A wire network of four cells at flux 1/6 per square

· · · · 1 ·
2 2 2 2 2 ·
2 2 2 3 3 4
· 2 2 · · ·

Equal digits mark the unit squares of one cell, and thin wires follow the cells' outlines. With f = 1/6 flux quanta per square, bound the lowest eigenvalue λ of (−i d/ds − a)², where a is the vector potential along a wire and junctions are Kirchhoff. In a superconductor, λ sets the Little–Parks shift of Tc.

Bounds are rounded outwards (lower ones down, upper ones up). Percentages come from the printed bounds.

From the picture's lower left corner, the junctions are at A(4, 3), B(5, 3), C(5, 2), D(3, 1), E(5, 1). A ring of length P whose flux is δ from an integer costs at least (2πδ/P)². Share out each wire's kinetic energy among rings:

cells enclosed | wires | P | flux | level | share | share×level ≥
1 | AB AB′ | 4 | 1/6 | π²/144 | 1/4 | 0.0171
2 | AB AD BC CD | 16 | 5/3 | π²/576 | 3/4 | 0.0128
4 | CE CE′ | 4 | 1/6 | π²/144 | 1/4 | 0.0171
3, 4 | CD CE′ DE | 8 | 1/2 | π²/64 | 1/4 | 0.0385
1, 2, 3, 4 | AB′ AD BC CE′ DE | 20 | 7/3 | π²/900 | 1/4 | 0.0027

No wire's shares may exceed 1 in all, and each wire collects share×level from every ring through it. The phase θ is for later.

wire | cells beside it | ℓ | θ = 2πf∫x dy | share used | cost per probability
AB | 1, 2 | 1 | 0 | 1 | 0.0171 + 0.0128 = 0.0299
AB′ | 1 | 3 | −π/3 | 1/2 | 0.0171 + 0.0027 = 0.0198
AD | 2 | 11 | 2π/3 | 1 | 0.0128 + 0.0027 = 0.0155
BC | 2 | 1 | −5π/3 | 1 | 0.0128 + 0.0027 = 0.0155
CD | 2, 3 | 3 | −π | 1 | 0.0128 + 0.0385 = 0.0513
CE | 3, 4 | 1 | −5π/3 | 1/4 | 0.0171
CE′ | 4 | 3 | −2π | 3/4 | 0.0171 + 0.0385 + 0.0027 = 0.0583
DE | 3 | 2 | 0 | 1/2 | 0.0385 + 0.0027 = 0.0412

The cheapest wire bounds the whole, so λ ≥ 0.0155, set by AD and BC. From above, London's trial state has constant modulus. If its phase winds (0, 2, 0, 0) times around the cells, its loop currents 2πj obey Kirchhoff's equations, with lengths as resistances and winding − flux as the source:

4j₁ − j₂ = −1/6
−j₁ + 16j₂ − 3j₃ = 2 − 5/3
−3j₂ + 6j₃ − j₄ = −1/3
−j₃ + 4j₄ = −1/6

Thus j ≈ (−0.039974, 0.006769, −0.061686, −0.057088), and Σj×(right side) ≈ 0.038995. Times 4π², over the total length 25, this gives λ ≤ 0.06158. The windings (0, 1, 1, 0) give the next-lowest value, 0.1455.

Solving on each wire gives an exact count. The levels below k² number Σ⌊kℓ/π⌋ plus the negative pivots of the Hermitian matrix with diagonal Σ cot kℓ and off-diagonals −Σexp(iθ)/sin kℓ.

Here every kℓ is below π, so only the pivots count.

k | pivots, A to E | count
0.1957 | 5.89, 4.97, 7.78, 2.22, 0.0093 | 0
0.1958 | 5.88, 4.97, 7.77, 2.22, −0.010 | 1

The count gives 0.038298 ≤ λ ≤ 0.038338. The rings reach 40% of that upper bound, and London's exceeds it by 61%.

The three methods at this and other fields:

flux f | rings' bound, best shares | λ | London's bound | windings
1/16 | 0.0107 | 0.0174 to 0.0175 | 0.0177 | (0, 1, 0, 0)
1/8 | 0.0278 | 0.0439 to 0.0440 | 0.0545 | (0, 1, 0, 0)
1/6 | 0.0159 | 0.038298 to 0.038338 | 0.0616 | (0, 2, 0, 0)
3/16 | 0.0205 | 0.0426 to 0.0427 | 0.0789 | (0, 2, 0, 0)
1/4 | 0.0357 | 0.0496 to 0.0497 | 0.115 | (0, 2, 1, 0)
3/8 | 0.0263 | 0.0494 to 0.0495 | 0.125 | (0, 4, 1, 0)
1/2 | 0.0304 | 0.0471 to 0.0472 | 0.203 | (0, 5, 1, 1)